Closing an energy window from both sides: two C–O σ bonds and two lone pairs of methyl vinyl ether with its C1–O bond stretched to 2.95 Å

Methyl vinyl ether (C₃H₆O, SMILES COC=C, with its heavy atoms numbered from the left), with its C1–O bond stretched from 1.41 to 2.95 Å. Bond lengths in Å: O–C3 1.36. We keep 8 electrons in 6 localized RHF/6-31G orbitals, and freeze the other 24. Filled in the mean field: 1 = σ(O–C3), 2 = sp(O), 3 = σ(C1–O), 4 = p(O). Empty: 5 = σ*(C1–O), 6 = σ*(O–C3).

H = Σ h_pq E_pq + ½ Σ (pq|rs)(E_pq E_rs − δ_qr E_ps), where E_pq = a_p†a_q + b_p†b_q, and a and b annihilate up and down electrons. Our bounds are for this finite model, defined by these rounded integrals, with h_pq = h_qp, (pq|rs) = (qp|rs) = (rs|pq) and all others zero. Repulsion integrals under 12 were replaced by their mean field. All energies are in millihartree.
h11 = −5044, h22 = −5179, h33 = −3931, h44 = −4703, h55 = −2505, h66 = −3571, h12 = −415, h13 = −119, h15 = −96, h16 = −913, h23 = −84, h25 = 32, h26 = −6, h35 = 1271, h36 = −34, h56 = −1
(11|11) = 821, (11|22) = 563, (11|33) = 502, (11|44) = 628, (11|55) = 303, (11|66) = 715, (22|22) = 869, (22|33) = 566, (22|44) = 708, (22|55) = 343, (22|66) = 530, (33|33) = 513, (33|44) = 531, (33|55) = 383, (33|66) = 452, (44|44) = 728, (44|55) = 323, (44|66) = 562, (55|55) = 487, (55|66) = 280, (66|66) = 682
(12|12) = 25, (13|13) = 39, (14|14) = 58, (15|15) = 15, (16|16) = 184, (23|23) = 81, (24|24) = 115, (25|25) = 33, (26|26) = 43, (34|34) = 27, (35|35) = 164, (36|36) = 19, (46|46) = 27
(11|12) = 42, (11|13) = 16, (11|15) = 20, (11|16) = 87, (11|26) = 66, (11|35) = −190, (11|36) = 17, (22|15) = 23, (22|16) = 169, (22|23) = −16, (22|26) = −61, (22|35) = −222, (22|56) = 17, (33|12) = 25, (33|13) = 20, (33|16) = 120, (33|23) = 23, (33|25) = −16, (33|35) = −130, (44|12) = 39, (44|13) = 13, (44|15) = 15, (44|16) = 160, (44|35) = −203, (55|16) = 59, (55|23) = 17, (55|25) = −14, (55|35) = 57, (66|12) = 20, (66|15) = 17, (66|16) = 35, (66|26) = 53, (66|35) = −165, (66|36) = 14
(12|16) = 32, (12|26) = 23, (12|35) = −17, (13|15) = −22, (13|23) = 31, (13|25) = −20, (13|36) = 21, (13|56) = −15, (14|24) = 48, (14|46) = 28, (15|23) = −21, (15|25) = 13, (15|35) = −12, (15|36) = −13, (16|26) = −15, (16|35) = −68, (23|25) = −51, (23|36) = 13, (24|46) = 21, (34|45) = −16

We want a narrow window on the energy E of the lowest singlet. Is the lower bound or the trial state more at fault? The variational 2-RDM (two-electron reduced density matrix) lower bound, or bootstrap, is a semidefinite program. Its unknowns are the one- and two-body moments (expectation values), and it minimizes ⟨H⟩ under conditions that the true state meets. The moments that it finds, the minimizer, need not be those of any state. They can be taken real, and averaged over spin rotations and the changes of orbitals' signs that leave H unchanged. We start with the sum rules ⟨N⟩ = 8, ⟨E_pq N⟩ = 8⟨E_pq⟩ and ⟨S²⟩ = 0, and with ⟨O†O⟩ ≥ 0 for every O that removes two electrons (the P condition), adds two (Q) or moves one (G). At each step we try further conditions, going on to larger ones, up to a limit, if none gains much. We shortlist them by their results, and from that list keep the cheapest that gains at least nine tenths as much as the best. We then try some larger trial states, and take the smallest that would gain more than that condition did. As if full CI were out of reach, we allow at most 89 coefficients.

For orbital 1, say, n1 = E11, m1 = 2 − n1, S1 is its spin, and z1, s1 and d1 project on zero, single and double occupation. A configuration lists the number of electrons in each orbital. The upper bound comes from a cheap configuration-interaction (CI) trial state, here CI in the configurations 222200, 220220, 022202, 121211, 202202 and 202220, at −21547.962. Its main configurations, with their weights rounded down, are 222200 92.0%, 220220 7.0%, 022202 0.53%, 121211 0.29%, 202202 0.02%. We start from the minimizer's likeliest configuration, and add others, now and later, in order of their gains in perturbation theory. Numbers are computed in floating point unless they are called proved. Proved bounds are rounded outwards. Unproved energies and gains can be off by 1 in their last digit, as we round them so that they add up. Working uses the printed numbers, an expectation value given without working uses the unrounded moments, and a 0 may be a small number rounded.

Step 1. P, Q and G give −21581.427, which leaves a gap of 33.465. We show a few of the moments, rounded, in units of 10⁻⁵. We mostly pick ones that differ a lot from the trial state's, or that a test below depends on.
moment | meaning | trial state | minimizer
d6 | σ*(O–C3) doubly occupied | 557 | 1026
m3 | holes in σ(C1–O) | 14485 | 38231
n5 | electrons in σ*(C1–O) | 14491 | 39033
z4 | p(O) empty | 0 | 86
S1·S6 | spin correlation of σ(O–C3) and σ*(O–C3) | −137 | −180
S4·S5 | spin correlation of p(O) and σ*(C1–O) | 0 | −218
E53 | an electron from σ(C1–O) to σ*(C1–O) | 0 | 19692
Against the trial state, the minimizer changes the terms of H that move no electrons by +78.29. Among the others, it saves most on moving an electron from σ(C1–O) to σ*(C1–O) (−60.62), then a pair from σ(C1–O) to σ*(C1–O) (−25.40).

Erdahl's T1 condition is ⟨O†O + OO†⟩ ≥ 0 for any sum O of products of three annihilators. The three-body terms cancel. T2 is like T1, but for products of a creator followed by two annihilators. The negative eigenvalues of the whole T1 matrix, over spin orbitals, add up to −3185 in those units, with most weight on products of the orbitals 156 (19%), 136 (15%), 356 (12%) and 116 (8%). Those of T2 add up to −22009, led by 3†16 (6%), 5†16 (6%), 6†36 (6%) and 6†56 (6%).

To find the numbered tests, we scan thousands of simple inequalities at the minimizer, and pick a few that it breaks, favouring short ones with a large estimated gain.

(1) An odd number of electrons in σ*(C1–O) leaves a net spin. With Y = n5 − 1 and T = 2 S4 + S5, Y + 2Tz is odd, so its square is at least 1, and averaging over rotations gives 3Y² + 4T² ≥ 3.
⟨Y²⟩ = ⟨1 − n5 + 2 d5⟩ = 100000 − 39033 + 2(14946) = 90859
⟨T²⟩ = ⟨3 s4 + ¾ s5 + 4 S4·S5⟩ = 3(227) + ¾(9141) + 4(−218) ≈ 6665
⟨3Y² + 4T² − 3⟩ = 3(90859) + 4(6665) − 300000 = −763, which is impossible. The trial state gives 0.

(2) The spin of σ*(O–C3) can't pair fully with σ(O–C3) and σ*(C1–O) at once. They have spin j ≤ 1, and its product with a spin ½ is at least −(j + 1)/2. So S6·(S1 + S5) ≥ −s6.
⟨s6 + S1·S6 + S5·S6⟩ = 284 + (−180) + (−149) = −45, which is impossible. The trial state gives 0.4.

Braces limit O to some orbitals. Three sets in braces give the orbitals for each of O's three factors. Doublet or quartet limits O to that spin. We can ask that a few orbitals have a positive reduced density matrix, with only the electron numbers and spins that the other orbitals can complete. Its higher moments are new unknowns, shared with any other condition on those orbitals.
A condition's cost is its number of Lagrange multipliers: one for an equation or inequality, and r(r + 1)/2 for each spin block with r rows, which makes 2034 for P, Q and G. Its least eigenvalue is that of its matrix at the current minimizer, in the moments' units, with a row for each distinct product of operators. Its gain is the rise in the bound when we add it and solve again. A density matrix has a row for each allowed state. Higher moments are chosen to make the least eigenvalue as large as possible, even where kept conditions share them.
To search for good orbitals for a type of condition, we estimate the gains of many choices, solve with up to three of the most promising, and list the best. Other candidates may just take the orbitals of a numbered test. In all we solve with 12 conditions, and list 7.
condition | cost | least eigenvalue | gain
(1) alone | 1 | – | 0.046
(1) for every choice of orbitals | 30 | – | 0.046
T2 on {4,5} | 39 | −31 | 0.046
density matrix of {1,5,6} | 91 | −25 | 0.938
quartet T2 on {1,3,5,6} | 300 | −308 | 1.375
quartet T2 on {1,2,5,6}†{1,5,6}{3,5,6} | 300 | −262 | 1.498
density matrix of {1,3,5,6} | 507 | −25 | 2.166
We keep the density matrix of {1,3,5,6}, and the gap falls to 31.299.

We can also lower the upper bound. The trial state has 7 coefficients, one for each spin-adapted configuration, and we try some with more.
trial state | coefficients | fall in energy
CI with a fixed number of electrons in each group of orbitals (2 in {1,6}, 2 in {2}, 2 in {3,5}, 2 in {4}) | 10 | 23.267
the same CI with 221210, 020222, 112202 and 120221 added | 11 | 23.960
multireference CISD (up to two electrons moved from 222200 or 220220) | 66 | 29.273
CISDT (up to three electrons moved from 222200) | 85 | 27.359
We move to CI with a fixed number of electrons in each group of orbitals (2 in {1,6}, 2 in {2}, 2 in {3,5}, 2 in {4}), at −21571.229, and the gap falls to 8.032.

Step 2. The unit is now 10⁻⁴.
moment | meaning | trial state | minimizer
m3 | holes in σ(C1–O) | 3531 | 3793
n5 | electrons in σ*(C1–O) | 3531 | 3856
z4 | p(O) empty | 0 | 5
S4·S5 | spin correlation of p(O) and σ*(C1–O) | 0 | −11
E53 | an electron from σ(C1–O) to σ*(C1–O) | 1985 | 1971

The negative eigenvalues of T1 add up to −29, led by 355 (28%), 166 (16%), 255 (11%) and 266 (7%). Those of T2 add up to −294, led by 4†45 (5%), 6†56 (4%), 6†36 (4%) and 1†16 (4%).

(3) W = 2 S4·S5 + S3·S4 vanishes unless p(O) has an unpaired electron. If only orbital 5 has one too, W ≥ −3/2, and if only 3 has, W ≥ −¾. If both have, W is ¾ in the quartet and −¾ ± ½√3 in the doublets. So, rounding down, W ≥ −(13/8) s4.
⟨(13/8) s4 + 2 S4·S5 + S3·S4⟩ = (13/8)(11) + 2(−11) + (−2) ≈ −6.1, which is impossible. The trial state gives 0.

T2′ extends T2 by letting each of its two squares add its own single annihilators, on any of the same orbitals, to O.
We solve with 27 conditions, and list 9. From a long list like this one we also drop some at random, but never the best of all.
condition | cost | least eigenvalue | gain
(3) alone | 1 | – | 0.053
T2 on {4,5} | 39 | −2.2 | 0.037
quartet T2 on {1,2,5,6}†{1,5,6}{3,5,6} | 300 | −0.97 | 0.028
density matrix of {1,2,3,6} | 507 | −0.45 | 0.492
quartet T2 on {1,2,4}†{1,3,4,5,6}{2,3,4,5,6} | 1035 | −4.2 | 0.288
quartet T2 on {1,2,3,5,6} | 1275 | −4.0 | 0.561
T2 on {1,2,4,5,6}†{4,5}{2,5,6} | 1865 | −2.5 | 0.046
T2′ on {1,2,5,6}†{5,6}{1,3,5,6} | 1921 | −4.5 | 0.278
all of T1 | 2695 | −5.4 | 0.409
The last addition has cut the gain of quartet T2 on {1,2,5,6}†{1,5,6}{3,5,6} from 1.498 to 0.028. We keep quartet T2 on {1,2,3,5,6}, and the gap falls to 7.471.

trial state | coefficients | fall in energy
the same CI with 121220, 112202 and 211220 added | 13 | 3.276
CISD (up to two electrons moved from 222200) | 45 | 2.485
multireference CISD (up to two electrons moved from 222200 or 220220) | 66 | 6.006
CISDT (up to three electrons moved from 222200) | 85 | 4.092
We move to the same CI with 121220, 112202 and 211220 added, at −21574.505, and the gap falls to 4.195.

Step 3.
moment | meaning | trial state | minimizer
m2 | holes in sp(O) | 9 | 55
m3 | holes in σ(C1–O) | 3638 | 3811
n5 | electrons in σ*(C1–O) | 3652 | 3857
E32 | an electron from sp(O) to σ(C1–O) | 98 | 318
E53 | an electron from σ(C1–O) to σ*(C1–O) | 1958 | 1975
Against the trial state, the minimizer changes the terms of H that move no electrons by +10.89. Among the others, it saves most on moving an electron from σ(C1–O) to σ*(C1–O) (−4.77), then an electron from sp(O) to σ(C1–O) (−2.70), then an electron from σ(O–C3) to sp(O) (−1.60).

The negative eigenvalues of T1 add up to −10, led by 355 (31%), 166 (24%), 116 (16%) and 466 (9%). Those of T2 add up to −28, led by 6†16 (7%), 1†46 (6%), 1†16 (6%) and 5†35 (5%).

We solve with 14 conditions, and list 9.
condition | cost | least eigenvalue | gain
density matrix of {1,2,3,6} | 507 | −0.11 | 0.107
quartet T2 on {1,2,4,5,6} | 1275 | −0.17 | 0.000
T2 on {1,2,4,6} | 2380 | −0.56 | 0.000
all of T1 | 2695 | −2.2 | 0.073
quartet T2 | 4095 | −0.46 | 0.002
T2 on {1,2,3,5,6}†{1,2,3,5}{1,2,3,5,6} | 8535 | −1.1 | 0.031
T2 on {1,2,3,5,6} | 9150 | −1.1 | 0.033
all of T2 | 27531 | −2.5 | 0.159
all of T2′ | 30201 | −3.9 | 0.159
We keep all of T2, and the gap falls to 4.036.

trial state | coefficients | fall in energy
the same CI with 212210, 202202 and 122210 added | 16 | 1.789
the same CI with 212210, 202202, 122210, 222002, 110222, 211211, 202220 and 220202 added | 22 | 2.917
multireference CISD (up to two electrons moved from 222200 or 220220) | 66 | 2.730
multireference CISD (up to two electrons moved from 222200, 220220 or 221210) | 75 | 3.928
We move to the same CI with 212210, 202202 and 122210 added, at −21576.294, and the gap falls to 2.247.

We stop here, as the conditions have grown too costly.

These three additions cost 29313. Leaving out each addition in turn would lose 0.052, 0.000 and 0.159. So quartet T2 on {1,2,3,5,6} could now be dropped. For comparison, with the last trial state, P, Q and G would leave 3.182 with all of T1 at a cost of 2695, or 2.299 with all of T2′ at a cost of 30201.

For the conditions that we kept, the Lagrange multipliers write H as a constant plus terms with nonnegative expectation values (a sum-of-squares certificate, too long to print). Rounding them and the trial state, checking in exact arithmetic and rounding the result outwards proves −21578.541 ≤ E ≤ −21576.293.
Evaluating the certificate in the trial state shows where the remaining gap is, rounded so as to add up: 0.040 in P, 0.219 in Q, 0.150 in the density matrix of {1,3,5,6}, 0.083 in quartet T2 on {1,2,3,5,6} and 1.755 in all of T2. The other condition has under 0.001. Full CI, which is affordable here, gives −21578.524, so 2.230 of the gap is the trial state's own error.